Raising a lower bound a few operators at a time: one C–N σ bond and one lone pair of the molecule C=C(C)N(C)F with its N–C5 bond stretched to 1.95 Å

The molecule C₄H₈FN (SMILES C=C(C)N(C)F, with its heavy atoms numbered from the left), with its N–C5 bond stretched from 1.44 to 1.95 Å. We keep 4 electrons in 3 localized RHF/6-31G orbitals, and freeze the other 44. Filled in the mean field: 1 = sp(N), 2 = σ(N–C5). Empty: 3 = σ*(N–C5).

Let a_p and b_p remove an up and a down electron from orbital p, and E_pq = a_p†a_q + b_p†b_q. Then H = Σ h_pq E_pq + ½ Σ (pq|rs) (E_pq E_rs − δ_qr E_ps) is defined by these rounded integrals, with h_pq = h_qp and (pq|rs) = (qp|rs) = (rs|pq). Any others are set to zero. That can drop small repulsion integrals. With that and the rounding, this H is only a model of the active space. Energies are in millihartree.
h11 = −2269, h22 = −2174, h33 = −1519, h12 = −188, h13 = −68, h23 = −379
(11|11) = 765, (11|22) = 490, (11|33) = 421, (22|22) = 607, (22|33) = 531, (33|33) = 556
(12|12) = 34, (13|13) = 24, (23|23) = 160
(11|12) = 26, (11|13) = 18, (11|23) = 156, (22|12) = 30, (22|13) = 28, (22|23) = 93, (33|12) = 25, (33|13) = 23, (33|23) = −3
(12|13) = 26, (12|23) = 6, (13|23) = 7

E₀ is the lowest energy of this finite-basis H for N↑ = 2 up and N↓ = 2 down electrons. Write u_p = a_p†a_p and d_p = b_p†b_p for the occupations. ⟨H⟩ is linear in the moments, the expectation values of normal-ordered products, which make up the reduced density matrices (RDMs). As H is real, we can take the state to be real, so that a product and its adjoint have the same moment. We also average every state over exchanging up and down, so that ⟨d1⟩ = ⟨u1⟩ and so on. Minimizing ⟨H⟩ over all values of the moments that meet a chosen set of necessary conditions is a semidefinite program, and gives a lower bound (the variational 2-RDM method, or bootstrap).

The N-representability conditions that we impose are:
- Sum rules: ⟨(N↑ − 2)X⟩ = ⟨(N↓ − 2)X⟩ = 0, where X is 1, a_p†a_q or b_p†b_q.
- Box bounds: a product of occupations has a moment between 0 and 1, and any other moment is within ±0.5.
- ⟨A†A⟩ ≥ 0 for each single operator A that is a product of one or two creators or annihilators.
- The square O†O has ⟨O†O⟩ ≥ 0 for every real combination O of the operators in a chosen basis, so that their moment matrix ⟨A†B⟩ is positive semidefinite. It has a block for each way of changing N↑ and N↓, up to exchanging them: a†a (with b†b and 1), a†b, aa, ba, a†a†, a†b†, a and a†. Complete blocks give the P (pair), Q (hole pair) and G (particle–hole) conditions. With only two holes, Q alone would already be exact.

This H is small enough to diagonalize, so we do that first. To make a trial state, we take the main kets of the exact lowest state, and optimize and round their amplitudes. This trial state, which we don't normalize, gives an upper bound. In its kets, pq creates the singlet pair a_p†b_q† + a_q†b_p†, and pp creates a_p†b_p†.
ψ = 200|11 22⟩ − 33|11 33⟩ − 5|11 23⟩ − 4|22 33⟩ − 3|12 33⟩
Its energy is U ≈ −5648.305, and its correlation energy, counted from its first ket, is 26. The orbitals hold 2.00, 1.95 and 0.06 electrons, each rounded separately. By the gap we mean U minus the lower bound, and by a gain or loss a rise or fall of the lower bound. We also solve with complete blocks beforehand, and use that bound and E₀ to judge our progress and decide when to stop.

We start with an empty basis. The bound is then −6853.

At each step we look for single operators or small groups that would rule out the current minimizer, and shortlist them, mainly by cheap estimates that use ψ. We try each candidate by solving again, and keep the one that raises the bound most per operator. Those that we show or work through are picked afterwards: the winner, and a sample that favours large gains and violations. Choices are made before rounding, and ties or very near ties are broken arbitrarily. Gains, losses and computed bounds follow from the rounded gaps, so a very small gain or loss shows as zero. Moments, matrix entries, weights and other diagnostics are each rounded from unrounded values, so they can disagree in the last digits, or show as zero when small. Numbers are computed in floating point unless they are called proved. Proved bounds are rounded outwards, and the windows between them come from the printed numbers, as do percentages. By the minimizer we mean the optimal moments, taken near their analytic centre if they aren't unique.

The dual solution is a certificate: it writes ⟨H⟩ as the bound plus nonnegative terms, such as weighted squares. A term's slack is its value in ψ, so the slacks add up to the gap and show where the bound, or ψ, falls short. In a tight certificate, an operator's square can therefore have a large weight only if the operator nearly annihilates ψ. A certificate's split into squares isn't unique, so squares that we quote in different places can come from different splits. In tables, O combines the new operators, and perhaps some already in the basis, so that its square has a negative average at the minimizer.

Step 1. The gap is 1205. We try 22 candidates, and show 10.
Terms with most slack, taking at most one from each block: 510(0.5 − ⟨d3a2†a3⟩) has 253; 320(0.5 + ⟨a2†b3†b2a3⟩) has 160.
The off-diagonal moments that lower the minimizer's energy most, relative to ψ, are ⟨a2†a3⟩ = 0.25 (−0.02 in ψ; coefficient −1516 in ⟨H⟩, counting every term with this moment), ⟨a1†a2⟩ = 0.5 (0.00 in ψ; coefficient −752 in ⟨H⟩), ⟨d1a2†a3⟩ = −0.5 (−0.02 in ψ; coefficient 624 in ⟨H⟩) and ⟨a2†b3†b2a3⟩ = −0.5 (0.00 in ψ; coefficient 320 in ⟨H⟩).
add | O | ⟨O†O⟩ | in ψ | gain
a1†a3, a2†a3, b2†b3 | a1†a3 + a2†a3 + b2†b3 | −3.0 | 0.05 | 402
a2†a3, d3 | a2†a3 − d3 | −1.0 | 0.05 | 255
u3, b2†b3 | u3 − b2†b3 | −1.0 | 0.05 | 255
u3, b3†b2 | u3 − 0.4 b3†b2 | −0.24 | 0.18 | 175
b3a2, b3a3 | b3a2 − b3a3 | −1.0 | 0.02 | 255
b2a3, b3a3 | b2a3 − b3a3 | −1.0 | 0.02 | 255
a1†b2†, a1†b3† | a1†b2† + a1†b3† | −1.5 | <0.01 | 189
a1†b2†, a1†b3†, a2†b1† | a1†b2† + a1†b3† + 0.9 a2†b1† | −3.3 | <0.01 | 275
a1†b2†, a2†b1†, a3†b1† | a2†b1† + a3†b1† + 0.9 a1†b2† | −3.3 | <0.01 | 275
a2†b3†, a3†b2† | a2†b3† + a3†b2† | −1.0 | <0.01 | 160
We keep a1†a3, a2†a3 and b2†b3. Since a2†a3 puts an electron into the nearly full σ(N–C5), it nearly annihilates ψ, and its square averages to only 0.027 there. The new certificate has a2†a3 in the square of a2†a3 + 0.65 a1†a3 + 0.44 b2†b3, with weight 363, and its cross terms with a2†a3 supply all of the coefficient 320 of ⟨a2†b3†b2a3⟩ in ⟨H⟩.

Step 2. The gap is 803. We try 22 candidates, and show 10.
Terms with most slack: 510(0.5 − ⟨d3a2†a3⟩) has 253; 320(0.5 + ⟨a2†b2†b3a3⟩) has 109.
Off the diagonal, the energy is lowered most by ⟨a2†a3⟩ = 0.25 (−0.02 in ψ; coefficient −1516 in ⟨H⟩), ⟨d1a2†a3⟩ = −0.5 (−0.02 in ψ; coefficient 624 in ⟨H⟩) and ⟨a2†b2†b3a3⟩ = −0.5 (−0.16 in ψ; coefficient 320 in ⟨H⟩).
The minimizer has ⟨a2†b2†b3a3⟩ = −0.5 (−0.16 in ψ; coefficient 320 in ⟨H⟩), ⟨u2⟩ = 1, ⟨u3⟩ = 0 and ⟨u2u3⟩ = 0. For O = b2†b3 + 0.4 a3†a2,
⟨O†O⟩ = [⟨u3⟩ − ⟨u2u3⟩] + 0.16[⟨u2⟩ − ⟨u2u3⟩] + 0.8⟨a2†b2†b3a3⟩ = 0.00 + 0.16 − 0.40 = −0.24, against 0.055 in ψ.
Adding a3†a2 would constrain ⟨a2†b2†b3a3⟩, whose box-bound term has slack 109. It gains 129.
Other candidates:
add | O | ⟨O†O⟩ | in ψ | gain
u1 | b2†b3 + 0.4 u1 | −0.24 | 0.17 | 79
u3 | u3 − b2†b3 | −1.0 | 0.05 | 255
d1 | a1†a3 − a2†a3 − 0.7 d1 | −0.91 | 0.50 | 87
b1†b2 | a1†a3 + b1†b2 | −1.0 | <0.01 | 64
b2†b1 | a1†a3 + b2†b1 | −1.0 | 0.03 | 64
a1†b1, a2†b3, a3†b3 | a1†b1 − a2†b3 − a3†b3 | −3.0 | 0.02 | 331
a2†b3, a3†b3 | a2†b3 + a3†b3 | −1.0 | 0.02 | 255
b3a2, b3a3 | b3a2 − b3a3 | −1.0 | 0.02 | 255
b2a3, b3a3 | b2a3 − b3a3 | −1.0 | 0.02 | 255
We keep u3, which counts the up electrons in σ*(N–C5).

Step 3. The gap is 548. We try 22 candidates, and show 10.
(a) The minimizer has ⟨a2†b2†b3a3⟩ = −0.5 (−0.16 in ψ; coefficient 320 in ⟨H⟩), ⟨u2⟩ = 1, ⟨u3⟩ = 0 and ⟨u2u3⟩ = 0. For O = b2†b3 + 0.4 a3†a2,
⟨O†O⟩ = [⟨u3⟩ − ⟨u2u3⟩] + 0.16[⟨u2⟩ − ⟨u2u3⟩] + 0.8⟨a2†b2†b3a3⟩ = 0.00 + 0.16 − 0.40 = −0.24, against 0.055 in ψ.
Adding a3†a2 would constrain ⟨a2†b2†b3a3⟩, whose box-bound term has slack 109. It gains 126.
(b) The minimizer has ⟨a1†b1†b3a2⟩ = −0.5 (0.00 in ψ; coefficient 104 in ⟨H⟩), ⟨u1⟩ = 1, ⟨u1u2⟩ = 1 and ⟨u1u3⟩ = 0. For O = a1†a3 + b2†b1,
⟨O†O⟩ = [⟨u3⟩ − ⟨u1u3⟩] + [⟨u1⟩ − ⟨u1u2⟩] + 2⟨a1†b1†b3a2⟩ = 0.00 + 0.00 − 1.00 = −1.00, against 0.03 in ψ.
Adding b2†b1 would constrain ⟨a1†b1†b3a2⟩, ⟨a1†b2†b3a2⟩ and ⟨d3a1†a2⟩, whose box-bound terms have slack 52 + 12 + 2 = 66. It gains 66.
Gains from other candidates: u1 → 55; b1†b2 → 66; d2 → 55; b3†b2 → 125; a1†b1, a2†b2 and a2†b3 → 204; a2†b2 and a2†b3 → 120; b3a1, b1a2 and b1a3 → 88; a2†b2† and a3†b2† → 121.
We keep a3†a2, which moves an electron from σ(N–C5) to σ*(N–C5). To see why b2†b3 and a3†a2 go together, note that b2†b3|11 33⟩ = a3†a2|11 22⟩. These kets have amplitudes −33 and 200 in ψ, so they cancel in b2†b3 + 0.17 a3†a2. Its square averages to 0.00087 in ψ, against 0.027 for b2†b3 alone. The new certificate has a3†a2 in the square of b2†b3 − 0.31 u3 + 0.21 a2†a3 + 0.21 a3†a2 + …, with weight 752, and its cross terms with a3†a2 supply all of the coefficient 320 of ⟨a2†b2†b3a3⟩ in ⟨H⟩.

Step 4. The gap is 422. We try 22 candidates, and show 7.
Terms with most slack: 175(0.5 + ⟨d1a2†a3⟩) has 84; 104(0.5 + ⟨a1†b2†b1a3⟩) has 52; 104(0.5 + ⟨a1†b1†b3a2⟩) has 52.
Off the diagonal, the energy is lowered most by ⟨d1a2†a3⟩ = −0.5 (−0.02 in ψ; coefficient 624 in ⟨H⟩), ⟨d2a1†a2⟩ = −0.5 (0.00 in ψ; coefficient 120 in ⟨H⟩) and ⟨d2a1†a3⟩ = −0.5 (0.00 in ψ; coefficient 112 in ⟨H⟩).
The minimizer has ⟨d2a1†a3⟩ = −0.5 (0.00 in ψ; coefficient 112 in ⟨H⟩), ⟨d2a2†a3⟩ = 0.5 (−0.02 in ψ; coefficient 372 in ⟨H⟩), ⟨u2⟩ = 0.95, ⟨u3⟩ = 0.05, ⟨u1u3⟩ = 0.05, ⟨u2u3⟩ = 0.01 and ⟨u3a1†a2⟩ = 0.02. For O = a1†a3 − 0.9 a2†a3 + 0.7 d2,
⟨O†O⟩ = [⟨u3⟩ − ⟨u1u3⟩] + 0.81[⟨u3⟩ − ⟨u2u3⟩] + 0.49⟨u2⟩ + 1.8⟨u3a1†a2⟩ + 1.4⟨d2a1†a3⟩ − 1.26⟨d2a2†a3⟩ = 0.00 + 0.03 + 0.47 + 0.04 − 0.70 − 0.63 = −0.79, against 0.53 in ψ.
Adding d2 would constrain ⟨d2a2†a3⟩ and ⟨d2a1†a3⟩, whose box-bound terms have slack 40 + 10 = 50. It gains 30.
Other candidates:
add | O | ⟨O†O⟩ | in ψ | gain
a1†a2, b1†b2, b2†b1 | a1†a2 + 0.7 b1†b2 + 0.7 b2†b1 | −1.4 | 0.02 | 198
a2†a1, b1†b2, b2†b1 | a1†a3 + a2†a1 + b1†b2 + b2†b1 | −3.9 | 0.06 | 195
b1†b2 | a1†a3 + b1†b2 | −1.0 | <0.01 | 78
b2†b1 | b2†b1 + 0.7 a1†a3 + 0.7 a2†a3 | −1.3 | 0.04 | 77
b3a1, b1a2, b1a3 | b3a1 + b1a3 + 0.6 b1a2 | −1.8 | 0.38 | 87
a1†b2†, a1†b3† | a1†b2† + a1†b3† | −1.0 | <0.01 | 102
We keep b1†b2, which moves an electron from σ(N–C5) to sp(N). Since b1†b2 puts an electron into the nearly full sp(N), it nearly annihilates ψ, and its square averages to only 0.0006 there. The new certificate has b1†b2 in the square of b1†b2 + 0.93 a1†a3 + 0.89 b2†b3 + 0.22 a2†a3 + …, with weight 56, and its cross terms with b1†b2 supply all of the coefficient 104 of ⟨a1†b2†b1a3⟩ in ⟨H⟩.

Step 5. The gap is 344. We try 22 candidates, and show 9.
The minimizer has ⟨a1†b1†b2a2⟩ = −0.5 (0.00 in ψ; coefficient 68 in ⟨H⟩), ⟨u1⟩ = 0.99, ⟨u2⟩ = 0.95 and ⟨u1u2⟩ = 0.94. For O = a1†a2 + b2†b1,
⟨O†O⟩ = [⟨u2⟩ − ⟨u1u2⟩] + [⟨u1⟩ − ⟨u1u2⟩] + 2⟨a1†b1†b2a2⟩ = 0.01 + 0.05 − 1.00 = −0.94, against 0.034 in ψ.
Adding a1†a2 and b2†b1 would constrain ⟨a1†b1†b3a2⟩, ⟨a1†b1†b2a2⟩ and ⟨a1†b2†b1a2⟩, whose box-bound terms have slack 52 + 34 + 34 = 120. They gain 120, and separately they gain 34 and 52.
Other candidates:
add | O | ⟨O†O⟩ | in ψ | gain
u1 | b1†b2 − 0.4 u1 | −0.23 | 0.16 | 75
a1†a2, d1, d2 | a1†a2 + a1†a3 − d1 + d2 | −3.8 | 0.03 | 185
a3†a1 | b1†b2 + 0.4 a3†a1 | −0.24 | 0.16 | 55
d1, d2 | a1†a3 − 0.7 d1 + 0.7 d2 | −1.4 | 0.01 | 143
b1†b3 | a1†a3 + b1†b3 | −1.0 | <0.01 | 40
a1†b2, a1†b3 | a1†b2 − a1†b3 | −1.0 | <0.01 | 101
b2a1, b3a1, b1a3 | b3a1 + 0.8 b1a3 + 0.3 b2a1 | −0.93 | 0.12 | 64
a2†b1†, a3†b1† | a2†b1† + a3†b1† | −1.0 | <0.01 | 101
We keep u1, which counts the up electrons in sp(N). The new certificate has u1 in the square of b2†b3 − 0.31 u3 + 0.21 a2†a3 + 0.1 u1 + …, with weight 730, and its cross terms with u1 supply 147 of the coefficient 624 of ⟨d1a2†a3⟩ in ⟨H⟩.

Step 6. The gap is 269.1. We try 23 candidates, and show 9.
The minimizer has ⟨a1†b1†b3a2⟩ = −0.5 (0.00 in ψ; coefficient 104 in ⟨H⟩), ⟨u1⟩ = 0.99, ⟨u2⟩ = 0.96, ⟨u1u2⟩ = 0.95 and ⟨u1u3⟩ = 0.04. For O = b1†b2 + 0.4 a3†a1,
⟨O†O⟩ = [⟨u2⟩ − ⟨u1u2⟩] + 0.16[⟨u1⟩ − ⟨u1u3⟩] + 0.8⟨a1†b1†b3a2⟩ = 0.01 + 0.15 − 0.40 = −0.24, against 0.16 in ψ.
Adding a3†a1 would constrain ⟨a1†b1†b3a2⟩ and ⟨a1†b2†b3a3⟩, whose box-bound terms have slack 52 + 14 = 66. It gains 55.7.
Other candidates:
add | O | ⟨O†O⟩ | in ψ | gain
1 | b2†b3 + 0.8 u1 − 0.8 | −0.45 | 0.028 | 59.3
a2†a1, u2, b1†b3 | b1†b3 − 0.6 u1 + 0.6 a2†a1 + 0.6 u2 | −1.7 | 0.02 | 204.7
u2, b1†b3, b3†b1 | b1†b3 + 0.9 u2 − 0.8 u1 + 0.5 b3†b1 | −2.3 | 0.27 | 141.5
b1†b3 | a1†a3 + b1†b3 | −1.0 | <0.01 | 52.6
d2 | a1†a3 − 0.9 a2†a3 + 0.7 d2 | −0.78 | 0.53 | 68.1
d3 | a1†a3 + 0.9 d3 | −0.21 | 0.023 | 3.2
a2†b2, a2†b3 | a2†b3 + 0.9 a2†b2 | −0.57 | 0.035 | 52.6
a1†b1†, a3†b2† | a1†b1† + a3†b2† | −1.0 | <0.01 | 51.8
We keep a2†a1, u2 and b1†b3.

Step 7. The gap is 64.4. We try 22 candidates, and show 8.
Terms with most slack: 68(0.5 + ⟨a1†b2†b1a2⟩) has 34; 48(0.5 + ⟨a1†b1†b3a3⟩) has 23.
Off the diagonal, the energy is lowered most by ⟨a1†b2†b1a2⟩ = −0.5 (0.00 in ψ; coefficient 68 in ⟨H⟩), ⟨a1†b1†b3a3⟩ = −0.5 (−0.02 in ψ; coefficient 48 in ⟨H⟩), ⟨a2†b2†b3a3⟩ = −0.20 (−0.16 in ψ; coefficient 320 in ⟨H⟩) and ⟨a1†a2⟩ = 0.015 (0.003 in ψ; coefficient −752 in ⟨H⟩).
The minimizer has ⟨a1†b2†b1a2⟩ = −0.5 (0.00 in ψ; coefficient 68 in ⟨H⟩), ⟨u1⟩ = 0.99, ⟨u2⟩ = 0.95 and ⟨u1d2⟩ = 0.95. For O = a1†b2† + a2†b1†,
⟨O†O⟩ = 2[1 − ⟨u1⟩ − ⟨u2⟩ + ⟨u1d2⟩] + 2⟨a1†b2†b1a2⟩ = 0.02 − 1.00 = −0.98, against less than 0.01 in ψ.
Adding a1†b2† and a2†b1† would constrain ⟨a1†b2†b1a2⟩, whose box-bound term has slack 34. They gain 34.0.
Other candidates:
add | O | ⟨O†O⟩ | in ψ | gain
a1†a2 | a1†a2 + b1†b2 | −1.0 | <0.01 | 34.3
a3†a1 | b1†b3 + 0.4 a3†a1 | −0.24 | 0.14 | 23.2
b2†b1 | a2†a1 + b2†b1 | −0.91 | 0.055 | 32.6
a1†b1, a2†b2 | a1†b1 − a2†b2 | −0.95 | 0.001 | 32.8
a1†b3, a3†b1 | a1†b3 − 0.4 a3†b1 | −0.25 | 0.14 | 21.5
b1a1, b3a3 | b3a3 + 0.4 b1a1 | −0.24 | 0.17 | 18.3
a2†b1†, a2†b2† | a2†b1† + a2†b2† | −0.022 | 0.022 | 0.4
We keep a1†a2, which moves an electron from σ(N–C5) to sp(N). The new certificate has a1†a2 in the square of a1†a3 + 0.98 b1†b2 + 0.69 a1†a2 − 0.65 u3 + …, with weight 50, and its cross terms with a1†a2 supply all of the coefficient 68 of ⟨a1†b2†b1a2⟩ in ⟨H⟩.

Step 8. The gap is 30.1. We try 22 candidates, and show 11.
Terms with most slack: 48(0.5 + ⟨a1†b1†b3a3⟩) has 23.
(a) The minimizer has ⟨a1†b1†b3a3⟩ = −0.5 (−0.02 in ψ; coefficient 48 in ⟨H⟩), ⟨u1d1⟩ = 0.99 and ⟨u3d3⟩ = 0. For O = b3a3 + 0.4 b1a1,
⟨O†O⟩ = ⟨u3d3⟩ + 0.16⟨u1d1⟩ + 0.8⟨a1†b1†b3a3⟩ = 0.00 + 0.16 − 0.40 = −0.24, against 0.17 in ψ.
Adding b1a1 and b3a3 would constrain ⟨a1†b1†b3a3⟩, whose box-bound term has slack 23.1. They gain 18.3.
(b) The minimizer has ⟨u1⟩ = 1.00, ⟨u3⟩ = 0.05 and ⟨u1u3⟩ = 0.05. For O = a1†a3 + 0.4 b3†b1,
⟨O†O⟩ = [⟨u3⟩ − ⟨u1u3⟩] + 0.16[⟨u1⟩ − ⟨u1u3⟩] + 0.8⟨a1†b1†b3a3⟩ = 0.00 + 0.15 − 0.40 = −0.25, against 0.14 in ψ.
Adding b3†b1 would constrain ⟨a1†b1†b3a3⟩, whose box-bound term has slack 23.1. It gains 21.5.
(c) For O = b1†b3 + 0.4 a3†a1,
⟨O†O⟩ = [⟨u3⟩ − ⟨u1u3⟩] + 0.16[⟨u1⟩ − ⟨u1u3⟩] + 0.8⟨a1†b1†b3a3⟩ = 0.00 + 0.15 − 0.40 = −0.25, against 0.14 in ψ.
Adding a3†a1 would constrain ⟨a1†b1†b3a3⟩, whose box-bound term has slack 23.1. It gains 23.1.
Gains from other candidates: b3†b2 → 1.6; a1†b3 and a3†b1 → 21.6; b1a1, b2a2 and b3a3 → 23.6; b2a2 and b3a3 → 3.6; a1†b1† and a2†b2† → 0.3; a1†b1†, a2†b2† and a3†b3† → 27.3; a1†b1† and a3†b3† → 22.9; a1†b2† and a2†b2† → 0.4.
We keep a3†a1, which moves an electron from sp(N) to σ*(N–C5).

Step 9. The gap is 6.96. We try 22 candidates, and show 8.
The minimizer has ⟨u2d2⟩ = 0.912 (0.97 in ψ), ⟨u2⟩ = 0.956, ⟨u3⟩ = 0.05, ⟨u3d3⟩ = 0 and ⟨a2†b2†b3a3⟩ = −0.19. For O = a2†b2† + 0.2 a3†b3†,
⟨O†O⟩ = [1 − 2⟨u2⟩ + ⟨u2d2⟩] + 0.04[1 − 2⟨u3⟩ + ⟨u3d3⟩] + 0.4⟨a2†b2†b3a3⟩ = 0.000 + 0.036 − 0.076 = −0.040, against 0.0012 in ψ.
Adding a2†b2† and a3†b3† gains 3.43.
Other candidates:
add | O | ⟨O†O⟩ | in ψ | gain
b3†b2 | b2†b3 + 0.9 a2†a3 − 0.3 u3 + 0.2 a3†a2 + 0.2 b3†b2 | −0.0072 | 0.0085 | 1.47
b3†b2, d3 | a2†a3 + 0.9 b2†b3 − 0.3 d3 + 0.2 a3†a2 + 0.2 b3†b2 + 0.1 u2 | −0.011 | 0.0088 | 1.97
a2†b3, a3†b2 | a2†b3 − 0.2 a3†b2 | −0.039 | 0.0014 | 3.42
b2a2, b3a3 | b3a3 + 0.2 b2a2 | −0.039 | 0.0020 | 3.36
b2a3, b3a3 | b3a3 − 0.3 b2a3 | −0.0047 | 0.025 | 0.40
a1†b1†, a2†b2†, a3†b3† | a2†b2† + 0.5 a1†b1† + 0.2 a3†b3† | −0.061 | 0.0006 | 4.91
a2†b2†, a2†b3† | a2†b2† + 0.3 a2†b3† | −0.0038 | 0.024 | 0.35
We keep a2†b2† and a3†b3†. Note that a2†b2†|11 33⟩ = a3†b3†|11 22⟩. These kets have amplitudes −33 and 200 in ψ, so they cancel in a2†b2† + 0.17 a3†b3†. Its square averages to 0.00002 in ψ, against 0.026 for a2†b2† alone. The new certificate has a3†b3† in the square of a2†b2† + 0.18 a3†b3†, with weight 98.

Step 10. The gap is 3.53. We try 22 candidates, and show 10.
Slack in each block or other part of the certificate, leaving out any that rounds to zero: single operators 0.23, a†a 3.28, a†b† 0.02.
Terms with most slack: the square of b2†b3 − 0.34 u3 − 0.29 b1†b3 + 0.22 a2†a3 + … with weight 559 has 2.0.
(a) The minimizer has ⟨a1†b1†b2a2⟩ = −0.009 (0.003 in ψ; coefficient 68 in ⟨H⟩), ⟨a1†b1†b3a3⟩ = −0.055 (−0.02 in ψ; coefficient 48 in ⟨H⟩), ⟨u2d2⟩ = 0.959 (0.972 in ψ), ⟨u1⟩ = 0.995, ⟨u2⟩ = 0.964, ⟨u3⟩ = 0.04, ⟨u1d1⟩ = 0.990, ⟨u3d3⟩ = 0.03 and ⟨a2†b2†b3a3⟩ = −0.170. For O = a1†b1† + 0.9 a2†b2† + 0.2 a3†b3†,
⟨O†O⟩ = [1 − 2⟨u1⟩ + ⟨u1d1⟩] + 0.81[1 − 2⟨u2⟩ + ⟨u2d2⟩] + 0.04[1 − 2⟨u3⟩ + ⟨u3d3⟩] + 1.8⟨a1†b1†b2a2⟩ + 0.4⟨a1†b1†b3a3⟩ + 0.36⟨a2†b2†b3a3⟩ = 0.000 + 0.025 + 0.038 − 0.016 − 0.022 − 0.061 = −0.036, against 0.0010 in ψ.
Adding a1†b1† gains 1.48.
(b) The minimizer has ⟨a2†b3†b2a3⟩ = −0.0065 (0.001 in ψ; coefficient 320 in ⟨H⟩), ⟨u2u3⟩ = 0.0052 (0.001 in ψ), ⟨a2†b2†b3a3⟩ = −0.1701 (−0.160 in ψ; coefficient 320 in ⟨H⟩) and ⟨u3⟩ = 0.0408. For O = a2†a3 + b2†b3 + 0.2 b3†b2 + 0.18 a3†a2,
⟨O†O⟩ = 2[⟨u3⟩ − ⟨u2u3⟩] + 0.0724[⟨u2⟩ − ⟨u2u3⟩] + 2.072⟨a2†b3†b2a3⟩ + 0.76⟨a2†b2†b3a3⟩ = 0.0712 + 0.0694 − 0.0135 − 0.1293 = −0.0022, against 0.0044 in ψ.
Adding b3†b2 gains 1.19.
Gains from other candidates: d1 → 0.16; d2 → 0.47; b3†b1 → 0.08; a1†b3 and a3†b1 → 0.45; a2†b2, a2†b3 and a3†b3 → 0.91; b2a2, b3a2 and b3a3 → 0.54; b3a2, b2a3 and b3a3 → 0.46; a3†b2† → 0.55.
We keep a1†b1†, which puts a pair into sp(N). Note that a1†b1†|22 33⟩ = a3†b3†|11 22⟩. These kets have amplitudes −4 and 200 in ψ, so they cancel in a1†b1† + 0.02 a3†b3†. Its square averages to 0 in ψ, against 0.00039 for a1†b1† alone. The new certificate has a1†b1† in the square of a1†b1† + 0.13 a2†b2† + 0.04 a3†b3†, with weight 475, and its cross terms with a1†b1† supply 43 of the coefficient 48 of ⟨a1†b1†b3a3⟩ in ⟨H⟩.

Step 11. The gap is 2.045. We try 22 candidates, and show 8.
add | O | ⟨O†O⟩ | in ψ | gain
b3†b2 | b2†b3 + 0.9 a2†a3 − 0.3 u3 + 0.2 a3†a2 + 0.16 b3†b2 | −0.0049 | 0.0061 | 1.000
d3 | b2†b3 − 0.6 u3 + 0.4 d3 + 0.16 a3†a2 + 0.03 u2 − 0.02 a3†a1 | −0.00078 | 0.0011 | 0.175
a2†b2, a2†b3, a3†b3 | a2†b2 − a3†b3 − 0.6 a2†b3 | −0.016 | 0.0026 | 1.141
b3a2, b2a3, b3a3 | b3a2 + b2a3 − 0.6 b3a3 | −0.015 | 0.0038 | 0.826
a2†b1† | a2†b1† + 0.1 a2†b2† | −0.00055 | 0.000002 | 0.094
a2†b3† | a2†b2† + 0.7 a2†b3† + 0.15 a3†b3† | −0.0056 | 0.00001 | 0.787
a2†b3†, a3†b2† | a2†b3† + a3†b2† + 0.5 a2†b2† | −0.016 | 0.0010 | 1.565
a3†b2† | a2†b2† + 0.7 a3†b2† + 0.15 a3†b3† | −0.0056 | 0.00001 | 0.787
We keep b3†b2, which moves an electron from σ(N–C5) to σ*(N–C5).

Step 12. The gap is 1.045. We try 22 candidates.
Terms with most slack: the square of b2†b3 − 0.31 u3 + 0.19 a2†a3 + 0.16 a3†a2 + … with weight 757 has 0.74.
As a check, we then solve for each operator not yet in block a†a, with these gains: the constant → 0.000; d1 → 0.031; b2†b1 → 0.035; d2 → 0.614; b3†b1 → 0.039; d3 → 0.523.
And for each not yet in block a†b†: a1†b2† → 0.114; a1†b3† → 0.082; a2†b1† → 0.114; a2†b3† → 0.698; a3†b1† → 0.082; a3†b2† → 0.698.
The best of these is also the best of our candidates. We keep a2†b3†, which puts a pair into σ(N–C5) and σ*(N–C5).

With 17 operators added, the bound is −5648.652 and the gap is 0.347. We stop here, because little is left to gain in this way.

Gains from completing one block: a†a → 0.161; a†b → 0.209; aa → 0.000; ba → 0.153; a†a† → 0.000; a†b† → 0.209.
Completing every block, which gives all of P, Q and G, would leave a gap of 0.138. Adding the T1 and T2 conditions as well, ⟨O†O + OO†⟩ ≥ 0 for every cubic O, would leave 0.138.

To see which of the first 11 choices still matter, we take each out of the final basis in turn:
operators | gain when added | loss if removed now
a1†a3, a2†a3, b2†b3 | 402 | 275.3
u3 | 255 | 83.5
a3†a2 | 126 | 3.92
b1†b2 | 78 | 44.1
u1 | 75 | 7.11
a2†a1, u2, b1†b3 | 204.7 | 46.9
a1†a2 | 34.3 | 34.1
a3†a1 | 23.1 | 0.540
a2†b2†, a3†b3† | 3.43 | 5.09
a1†b1† | 1.48 | 1.542
b3†b2 | 1.000 | 0.911

Call an orbital full if it holds over 1.5 electrons in ψ, empty if under 0.5, and otherwise half-full. This is what the bound loses when a whole class of operators is taken out of the basis, leaving aside the constant and any linear operators:
takes electrons from | puts them into | operators | loss
full | full | 5 | 145.3
empty | full | 4 | 357
full | empty | 3 | 32.6
empty | empty | 1 | 83.5
– | full, full | 2 | 5.14
– | empty, full | 1 | 0.698
– | empty, empty | 1 | 4.33

A cheaper search takes the candidate with the highest score per operator at each step, without trying the others. Let −v be the lowest eigenvalue that the candidate's block would have at the minimizer, and s the average in ψ of that eigenvector's square. From the same start, each score picks up to 14 operators, and stops sooner if it finds no candidate that fits. These are its picks, and the gap after each:
By the violation v: a1†b2†, a1†b3†, a2†b1† and a3†b1† → 906; a2†b2† → 886; a1†b1† → 840; a2†b3† → 332; a3†b3† → 160.5; a3†b2† → 0.138.
By the relative violation v/(v + s): a1†b3† and a3†b1† → 1181; a1†b2† → 940; a1†b1† → 930; a2†b3† → 852; a2†b1† → 808; a3†b2† → 648; a2†b2† → 171.7; a3†b3† → 0.138.
By their product v²/(v + s): a1†b2†, a1†b3†, a2†b1† and a3†b1† → 906; a2†b2† → 886; a1†b1† → 840; a2†b3† → 332; a3†b2† → 171.7; a3†b3† → 0.138.
The search above left 3.53 after 14 operators.

The sum-of-squares certificate for the conditions that we chose, rounded to rational numbers and verified in exact arithmetic, proves E₀ ≥ −5648.652. These are some of its main squares:
weight | operator | slack
754 | b2†b3 − 0.25 u3 + 0.24 b1†b3 + 0.21 a2†a3 + … | 0.067
485 | b1†b3 − 0.18 a2†a3 + 0.12 a1†a2 + 0.1 b1†b2 + … | 0.181
474 | a1†b1† + 0.13 a2†b3† + 0.08 a2†b2† + 0.03 a3†b3† | 0.003
200 | a2†b2† + 0.7 a2†b3† + 0.15 a3†b3† | 0.001
32 | b1†b2 + 0.82 a1†a2 − 0.74 a2†a3 − 0.66 a1†a3 + … | 0.032

With the trial state, we have proved −5648.652 ≤ E₀ ≤ −5648.304, a window of 0.348, or 1.3% of ψ's correlation energy. Our earlier diagonalization gave E₀ ≈ −5648.443, so the lower bound is off by 0.209 and the upper by 0.139.